A ladder of bounds on the lowest ¹A′, ³A′ and ³A″ levels of BeH₂⁴⁺ (isosceles triangle with apex angle 75°, R = 1.25 bohr)

Two electrons move in the continuum around fixed nuclei: Be and H(2) are each a distance R from H(1), at an angle of 75°, where R = 1.25. In atomic units Ĥ = h₁ + h₂ + 1/r₁₂, with h = −∇²/2 − 4/r_Be − 1/r_H(1) − 1/r_H(2). Energies omit the nuclear repulsion, 1/1.25 + 4/1.25 + 4/1.522 ≈ 6.628. The point group is Cs, with Be at (0.41, 0, 0), H(1) at (−0.68, −0.61, 0) and H(2) at (−0.98, 0.61, 0). In each of the sectors ¹A′ (totally symmetric), ³A′ and ³A″ (transforming like z), the levels are E₀ ≤ E₁ ≤ …, with each multiplet counted once. Enclose E₀.

Bounds are rounded outwards (lower ones and ρ down, upper ones up). Percentage gaps come from the printed numbers.

The simplest bound unites the centres. With the hydrogen-like g_A = −∇²/2 − 6/r_A, h = (2/3)g_Be + (1/6)g_H(1) + (1/6)g_H(2), so dropping the repulsion and filling each g's shells gives at least −36 for singlets (1s²) and −22.5 for triplets (1s 2s). The states of h below −1.39 are counted by the eigenvalues above 1 of its Birman–Schwinger kernel. Expanding that in 1518 Sturmians, with a bound on the rest, shows that eigenvalue number 15 is at most 0.943, so there are only 14: 10×a′ + 4×a″. Gaussian orbitals |i⟩ approximate those, and 11×a′ + 4×a″ more allow for correlation. Bounds on their residuals prove h ≥ Σ eᵢ|i⟩⟨i| − 1.39(1 − P), where P projects on all 29. These are the main ones used below, with their radius about the centre of charge, their mean inverse distance from each kind of centre (which shows where they sit) and their e:

orbital | √⟨r²⟩ | ⟨1/r_Be⟩ | ⟨1/r_H(1)⟩ | ⟨1/r_H(2)⟩ | e
1a′ | 0.589 | 3.99 | 0.81 | 0.66 | −9.468
2a′ | 1.09 | 1.04 | 1.37 | 1.11 | −4.183
3a′ | 1.24 | 1.02 | 0.87 | 0.83 | −3.452
1a″ | 1.25 | 1.07 | 0.72 | 0.63 | −3.270
4a′ | 1.6 | 1.07 | 0.53 | 0.47 | −2.959
5a′ | 1.7 | 0.76 | 0.68 | 1.03 | −2.266
2a″ | 2.0 | 0.62 | 0.61 | 0.61 | −1.948
3a″ | 2.1 | 0.57 | 0.54 | 0.50 | −1.801
4a″ | 2.7 | 0.53 | 0.42 | 0.38 | −1.616

¹A′ has 21·22/2 (a′⊗a′) + 8·9/2 (a″⊗a″) = 267 configurations. ³A′ has 21·20/2 (a′⊗a′) + 8·7/2 (a″⊗a″) = 238 configurations. ³A″ has 21·8 (a′⊗a″) = 168 configurations. Without repulsion a configuration has its bare energy, the sum of its e. A state with an electron outside P is only known to lie above −9.468 − 1.39 = −10.858, a ceiling on every bound from these orbitals. Bazley's projection restores part of the repulsion: by Cauchy–Schwarz, 1/r₁₂ is at least the operator that is (Q r₁₂ Q)⁻¹ on a set Q of configurations and 0 elsewhere, so that replacement lowers every level.

Alone in Q, a configuration is lifted by 1/⟨r₁₂⟩, which is less than its true ⟨1/r₁₂⟩, while the others stay at their bare energies. The lowest few are:

sector | configuration | bare | ⟨r₁₂⟩ | bare + 1/⟨r₁₂⟩ | ⟨1/r₁₂⟩
¹A′ | (1a′)² | −9.468 − 9.468 = −18.936 | 0.5487 | −17.11 | 2.49
¹A′ | 1a′ 2a′ | −9.468 − 4.183 = −13.651 | 1.272 | −12.86 | 1.04
¹A′ | 1a′ 3a′ | −9.468 − 3.452 = −12.920 | 1.223 | −12.10 | 1.06
¹A′ | 1a′ 4a′ | −9.468 − 2.959 = −12.427 | 1.348 | −11.69 | 1.04
³A′ | 1a′ 2a′ | −9.468 − 4.183 = −13.651 | 1.331 | −12.90 | 0.874
³A′ | 1a′ 3a′ | −9.468 − 3.452 = −12.920 | 1.292 | −12.15 | 0.922
³A′ | 1a′ 4a′ | −9.468 − 2.959 = −12.427 | 1.390 | −11.71 | 0.858
³A′ | 1a′ 5a′ | −9.468 − 2.266 = −11.734 | 1.820 | −11.18 | 0.685
³A″ | 1a′ 1a″ | −9.468 − 3.270 = −12.738 | 1.253 | −11.94 | 0.957
³A″ | 1a′ 2a″ | −9.468 − 1.948 = −11.416 | 2.006 | −10.92 | 0.601
³A″ | 1a′ 3a″ | −9.468 − 1.801 = −11.269 | 2.061 | −10.78 | 0.563
³A″ | 1a′ 4a″ | −9.468 − 1.616 = −11.084 | 2.539 | −10.69 | 0.498

With Q made of all configurations of the lowest orbitals (13 s in all), each sector's first two levels are bounded as follows:

orbitals | size of Q in ¹A′ | E₀ ≥ | E₁ ≥ | size of Q in ³A′ | E₀ ≥ | E₁ ≥ | size of Q in ³A″ | E₀ ≥ | E₁ ≥
1 | 1 | −17.114 | −13.651 | 0 | −13.651 | −12.920 | 0 | −12.738 | −11.416
2 | 3 | −17.086 | −12.920 | 1 | −12.920 | −12.900 | 0 | −12.738 | −11.416
3 | 6 | −17.084 | −12.840 | 3 | −12.900 | −12.427 | 0 | −12.738 | −11.416
4 | 7 | −17.081 | −12.839 | 3 | −12.900 | −12.427 | 3 | −11.939 | −11.416
6 | 16 | −17.042 | −12.820 | 10 | −12.883 | −12.135 | 5 | −11.934 | −11.416
9 | 31 | −17.033 | −12.798 | 22 | −12.867 | −12.130 | 14 | −11.925 | −11.269
14 | 65 | −17.024 | −12.796 | 51 | −12.865 | −12.110 | 40 | −11.905 | −10.901
21 | 141 | −16.980 | −12.762 | 120 | −12.845 | −12.086 | 90 | −11.880 | −10.866
29 | 267 | −16.757 | −12.713 | 238 | −12.821 | −12.061 | 168 | −11.851 | −10.859

For a normalized ψ of K symmetrized correlated Gaussians, λ = ⟨Ĥ⟩ is an upper bound and r = (Ĥ − λ)ψ is the residual. If λ < ρ ≤ E₁, then (Ĥ − E₀)(Ĥ − ρ) ≥ 0, which gives Temple's E₀ ≥ λ − ‖r‖²/(ρ − λ). Even with half its kinetic energy, h is certified to stay above −18.5. So with T the electrons' kinetic energy and any s > 0, Ĥ + c ≥ (T + s)/2 for c = 37 + s/2. Dividing the product by Ĥ + c discounts the residual's short wavelengths, and gives the weighted bound E₀ ≥ λ − μ(ρ + c)/(ρ − λ) for a certified μ ≥ 2⟨r|(T + s)⁻¹|r⟩. Both norms are rounded up far enough to cover the rounding of λ.

¹A′ has ρ = −12.713, s = 10 and c = 42:

K | λ | ‖r‖² | μ | Temple's bound | weighted bound | seconds
2 | −16.252 | 119 | 0.715 | −49.9 | −22.169 | 0.06
4 | −16.515 | 74.9 | 0.180 | −36.3 | −17.902 | 0.2
8 | −16.584 | 39.6 | 0.0286 | −26.9 | −16.801 | 0.4
16 | −16.5950 | 18.9 | 0.00539 | −21.47 | −16.6357 | 0.7
32 | −16.59709 | 6.58 | 0.000641 | −18.30 | −16.60193 | 1.6
64 | −16.597351 | 2.67 | 6.27×10⁻⁵ | −17.285 | −16.597824 | 4.0
128 | −16.5973740 | 1.30 | 5.74×10⁻⁶ | −16.933 | −16.5974173 | 12

In the last row ρ − λ = 3.8843740, so the weighted bound subtracts 5.74×10⁻⁶·29.287/3.8843740 ≤ 0.0000433.

³A′ has ρ = −12.061, s = 10 and c = 42:

K | λ | ‖r‖² | μ | Temple's bound | weighted bound | seconds
4 | −12.642 | 56.8 | 0.225 | −110.5 | −24.237 | 0.2
8 | −12.748 | 39.8 | 0.0912 | −70.7 | −16.723 | 0.3
16 | −12.796 | 23.4 | 0.0291 | −44.7 | −13.982 | 0.8
32 | −12.809 | 11.7 | 0.00533 | −28.5 | −13.023 | 1.6
64 | −12.8119 | 4.34 | 0.000643 | −18.60 | −12.8376 | 4.1
128 | −12.81219 | 2.21 | 8.57×10⁻⁵ | −15.76 | −12.81561 | 11
256 | −12.812230 | 1.06 | 1.41×10⁻⁵ | −14.23 | −12.812792 | 41

In the last row ρ − λ = 0.751230, so the weighted bound subtracts 1.41×10⁻⁵·29.939/0.751230 ≤ 0.000562.

³A″ has ρ = −10.859, s = 10 and c = 42:

K | λ | ‖r‖² | μ | Temple's bound | weighted bound | seconds
4 | −11.752 | 51.6 | 0.151 | −69.6 | −17.018 | 0.2
8 | −11.820 | 28.4 | 0.0293 | −41.4 | −12.770 | 0.5
16 | −11.836 | 14.0 | 0.00739 | −26.2 | −12.072 | 1.2
32 | −11.8397 | 6.59 | 0.00134 | −18.56 | −11.8823 | 2.9
64 | −11.84033 | 2.70 | 0.000223 | −14.60 | −11.84741 | 7.1
128 | −11.84041 | 1.52 | 6.61×10⁻⁵ | −13.39 | −11.84251 | 20
256 | −11.840432 | 1.26 | 1.75×10⁻⁵ | −13.13 | −11.840988 | 68

In the last row ρ − λ = 0.981432, so the weighted bound subtracts 1.75×10⁻⁵·31.141/0.981432 ≤ 0.000556.

Here are the lower bounds together. In brackets is each one's gap to the best upper bound, relative to the ionization energy (the ion's ground energy, from a separate trial function, less this level's upper bound: −9.466 + 16.597 = 7.131 for ¹A′, −9.466 + 12.812 = 3.346 for ³A′, −9.466 + 11.840 = 2.374 for ³A″).

method | ¹A′ | ³A′ | ³A″
united centres | −36 (272%) | −22.5 (290%) | −22.5 (449%)
bare | −18.936 (33%) | −13.651 (25%) | −12.738 (38%)
Bazley, one configuration | −17.114 (7.2%) | −12.920 (3.2%) | −11.940 (4.2%)
Bazley, 29 orbitals | −16.757 (2.2%) | −12.821 (0.26%) | −11.851 (0.45%)
Temple | −16.933 (4.7%) | −14.23 (42%) | −13.13 (54%)
weighted | −16.5974173 (0.00061%) | −12.812792 (0.017%) | −11.840988 (0.023%)
E₀ ∈ | [−16.5974173, −16.5973740] | [−12.812792, −12.812230] | [−11.840988, −11.840432]

³A′ − ¹A′ is in [3.7845820, 3.7851873], and the first row whose bound on ³A′ proves that order is "bare". ³A″ − ¹A′ is in [4.7563860, 4.7569853], and the first row whose bound on ³A″ proves that order is "bare". Adding at least 6.628 for the centres puts ¹A′ above −9.970, at least 3.627 above separated ground-state Be²⁺ + H⁺ + H⁺ (at most −(4 − 5/16)² ≤ −13.597, by a screened 1s² trial function). Adding at least 6.628 for the centres puts ³A′ above −6.185, at least 2.315 above separated ground-state Be³⁺ + H + H⁺ (−8 − 1/2 = −8.5). The lowest triplet is ³A′, as the same methods give ³A″ ≥ −11.840988. The last trial functions have these means, which are not bounds (Σ runs over the electrons, and equivalent centres are averaged):

state | kinetic energy | r₁₂ | 1/r₁₂ | Σ1/r_Be | Σ1/r_H(1) | Σ1/r_H(2)
¹A′ | 13.579 | 0.623 | 2.179 | 7.345 | 1.639 | 1.337
³A′ | 9.996 | 1.44 | 0.799 | 4.914 | 2.141 | 1.809
³A″ | 9.585 | 1.44 | 0.834 | 4.868 | 1.507 | 1.282